Testing whether energies add for a quadratic-plus-quartic potential in two dimensions

(a) A particle in two dimensions has H = −∇² + V with V = r⁴/4 + 4r² (ħ²/2m = 1). E₀ is its lowest energy. The ground state has no node, so work among radial states. Here ∇²ψ = ψ″ + ψ′/r, with weight r. Let e₁ and e₂ be the corresponding energies with V replaced by V₁ = 4r² and by V₂ = r⁴/4. Prove or refute the claim E₀ ≥ e₁ + e₂.
(b) A particle in two dimensions has H = −∇² + V with V = r⁴/4 + 4r² (ħ²/2m = 1). E₀ is its lowest energy with angular momentum ℓ = 3. Writing ψ = r³e^(3iθ)f(r) makes f a radial function in 8 dimensions, with ∇²f = f″ + 7f′/r and weight r⁷. Let e₁ and e₂ be the corresponding energies with V replaced by V₁ = 4r² and by V₂ = r⁴/4. Prove or refute the claim E₀ ≥ e₁ + e₂.

Bounds are rounded outwards (lower ones down, upper ones up). Percentages and bounds on e₁ + e₂ come from the rounded numbers as printed.

(a) Adding the two Hamiltonians counts the kinetic energy twice, so the claim is not automatic. For real W(r), integrating ‖ψ′ + Wψ‖² by parts gives H = A†A + U, with A = d/dr + W and U = V + div W − W², where div W = W′ + W/r (it is enough to treat ψ that vanish near r = 0). As A†A ≥ 0, H ≥ inf U, and a number lies under U if the difference can be written with no negative term.

For V₁. With W = ar, U = (4 − a²)r² + 2a, and inf U is largest near a = 2.00. For W = 2r,
  div W = 4 and W² = 4r²
  U = 4
so e₁ ≥ 4.

For V₂. With W = ar, U = r⁴/4 − a²r² + 2a, and inf U is largest near a = 0.794. For W = 2r/3,
  div W = 4/3 and W² = 4r²/9
  U = r⁴/4 − 4r²/9 + 4/3
  U − 9/8 = r⁴/4 − 4r²/9 + 5/24 = (1/4)(r² − 8/9)² + 7/648 ≥ 0
so e₂ ≥ 9/8 > 1.12.

For V. The state ψ = e^(−ar²/2) has ⟨rⁿ⁺²⟩/⟨rⁿ⟩ = (n + 2)/(2a), and kinetic energy a. So ⟨H⟩ = a + 1/(2a²) + 4/a, which has a minimum near a = 2.11, and a = 2 gives E₀ ≤ 2 + 1/8 + 2 = 33/8 < 4.13.

So E₀ ≤ 4.13 < 5.12 ≤ e₁ + e₂, and the claim is false. Numerically (uncertified) e₁ ≈ 4.000, e₂ ≈ 1.477 and E₀ ≈ 4.117, so the sum is off by 33% of the zero-point energy.

(b) For real W(r), integrating ‖f′ + Wf‖² by parts gives H = A†A + U, with A = d/dr + W and U = V + div W − W², where div W = W′ + 7W/r (it is enough to treat f that vanish near r = 0).

For V₁. With W = ar, U = (4 − a²)r² + 8a, and inf U is largest near a = 2.00. For W = 2r,
  div W = 16 and W² = 4r²
  U = 16
so e₁ ≥ 16.

For V₂. With W = ar, U = r⁴/4 − a²r² + 8a, and inf U is largest near a = 1.26. For W = 4r/3,
  div W = 32/3 and W² = 16r²/9
  U = r⁴/4 − 16r²/9 + 32/3
  U − 15/2 = r⁴/4 − 16r²/9 + 19/6 = (1/4)(r² − 32/9)² + 1/162 ≥ 0
so e₂ ≥ 15/2 = 7.5.

For V. The state f = e^(−ar²/2) has ⟨rⁿ⁺²⟩/⟨rⁿ⟩ = (n + 8)/(2a), and kinetic energy 4a. So ⟨H⟩ = 4a + 5/a² + 16/a, which has a minimum near a = 2.26, and a = 2 gives E₀ ≤ 8 + 5/4 + 8 = 69/4 = 17.25.

So E₀ ≤ 17.25 < 23.50 ≤ e₁ + e₂, and the claim is false. Numerically (uncertified) e₁ ≈ 16.000, e₂ ≈ 8.091 and E₀ ≈ 17.094, so the sum is off by 41% of the height above the bottom of the well.